Four electrons on a sphere

Four electrons move on a continuous sphere of radius R = 0.2 bohr. In units of R and ħ²/mR², and with angular momenta l, H = Σ½lᵢ² + ΣV over six pairs, with V = 0.2/r along the chord r. E is the lowest level of symmetry ¹Sᵉ.

Bounds are rounded outwards (lower ones down, upper ones up). Gaps come from the printed numbers.

Shells l = 0, 1, 2, 3, … have energies 0, 1, 3, 6, … This symmetry first occurs in the configuration s²p², and has 1, 1, 1, 1, 3, 2, 3, … multiplets at kinetic energies 2, 4, 5, 6, 8, 10, 12, … So r ≤ 2 gives E ≥ 2 + 6 × 0.1 = 2.6.

In Legendre polynomials 1/r = ΣPₖ and r = 4/3 − (4/5)P₁ − (4/21)P₂ − … By exchange symmetry and angular momentum J, that state and the first of some other symmetries have these numbers of pairs.
pair | J | ⟨1/r⟩ = ⟨P₀⟩ + ⟨P₁⟩ + … | ⟨r⟩ | ¹Sᵉ | ³Pᵉ | ¹Dᵉ | ⁵S°
s², symmetric | 0 | 1 | 4/3 | 1 | 1 | 1 | 0
sp, antisymmetric | 1 | 1 − 1/3 = 2/3 | 8/5 | 3 | 3 | 3 | 3
sp, symmetric | 1 | 1 + 1/3 = 4/3 | 16/15 | 1 | 1 | 1 | 0
p², antisymmetric | 1 | 1 + 0 − 1/5 = 4/5 | 48/35 | 0 | 1 | 0 | 3
p², symmetric | 0 | 1 + 0 + 2/5 = 7/5 | 44/35 | 1 | 0 | 0 | 0
p², symmetric | 2 | 1 + 0 + 1/25 = 26/25 | 232/175 | 0 | 0 | 1 | 0
For ¹Sᵉ, first order is 2 + 0.2 × (1.0000 + 2.0000 + 1.3333 + 1.4000), so E ≤ 3.147. Bazley's V ≥ Π(ΠV⁻¹Π)⁻¹Π, with Π projecting on this configuration, puts 1/⟨r⟩ for ⟨1/r⟩, giving 2 + 0.2 × (0.7500 + 1.8750 + 0.9375 + 0.7955) ≈ 2.872. The untouched levels start at 4, so E ≥ 2.871.

Projecting V + c on all products under a kinetic cut leaves the others above cut − 6c. For example 1/(V + 3.9) ≈ 0.245 − 0.0104P₁ − 0.00931P₂ − 0.00846P₃ − … Against Rayleigh–Ritz there, relative to the Coulomb shift 1.12:
cut | multiplets | c | lower | upper | gap | time
8 | 4 | 0.8 | 3.056 | 3.131 | 6.7% | 40 ms
13 | 12 | 1.6 | 3.082 | 3.127 | 4.0% | 0.12 s
19 | 28 | 2.6 | 3.092 | 3.126 | 3.0% | 0.37 s
27 | 60 | 3.9 | 3.100 | 3.124 | 2.1% | 2.8 s
At the last cut c = 0 would give 3.062. Altogether 3.100 ≤ E ≤ 3.124. In the trial state's main configurations, the projected (and trial) state has weight 0.995 (0.994) in s²p², 0.003 (0.004) in p⁴ and 0.001 (0.002) in s²d², and its pairs average P₁ ≈ −0.128 (−0.129), P₂ ≈ 0.059 (0.057) and P₃ ≈ −0.006 (−0.007).

The same method encloses those other symmetries' lowest levels.
symmetry | first in | first order | lowest level | against E
³Pᵉ | s²p² | 2 + 0.2 × (1.0000 + 2.0000 + 1.3333 + 0.8000) ≈ 3.027 | [2.997, 3.013] | 0.087 to 0.127 below
¹Dᵉ | s²p² | 2 + 0.2 × (1.0000 + 2.0000 + 1.3333 + 1.0400) ≈ 3.075 | [3.038, 3.058] | 0.042 to 0.086 below
⁵S° | sp³ | 3 + 0.2 × (2.0000 + 2.4000) ≈ 3.880 | [3.87721, 3.87763] | 0.75321 to 0.77763 above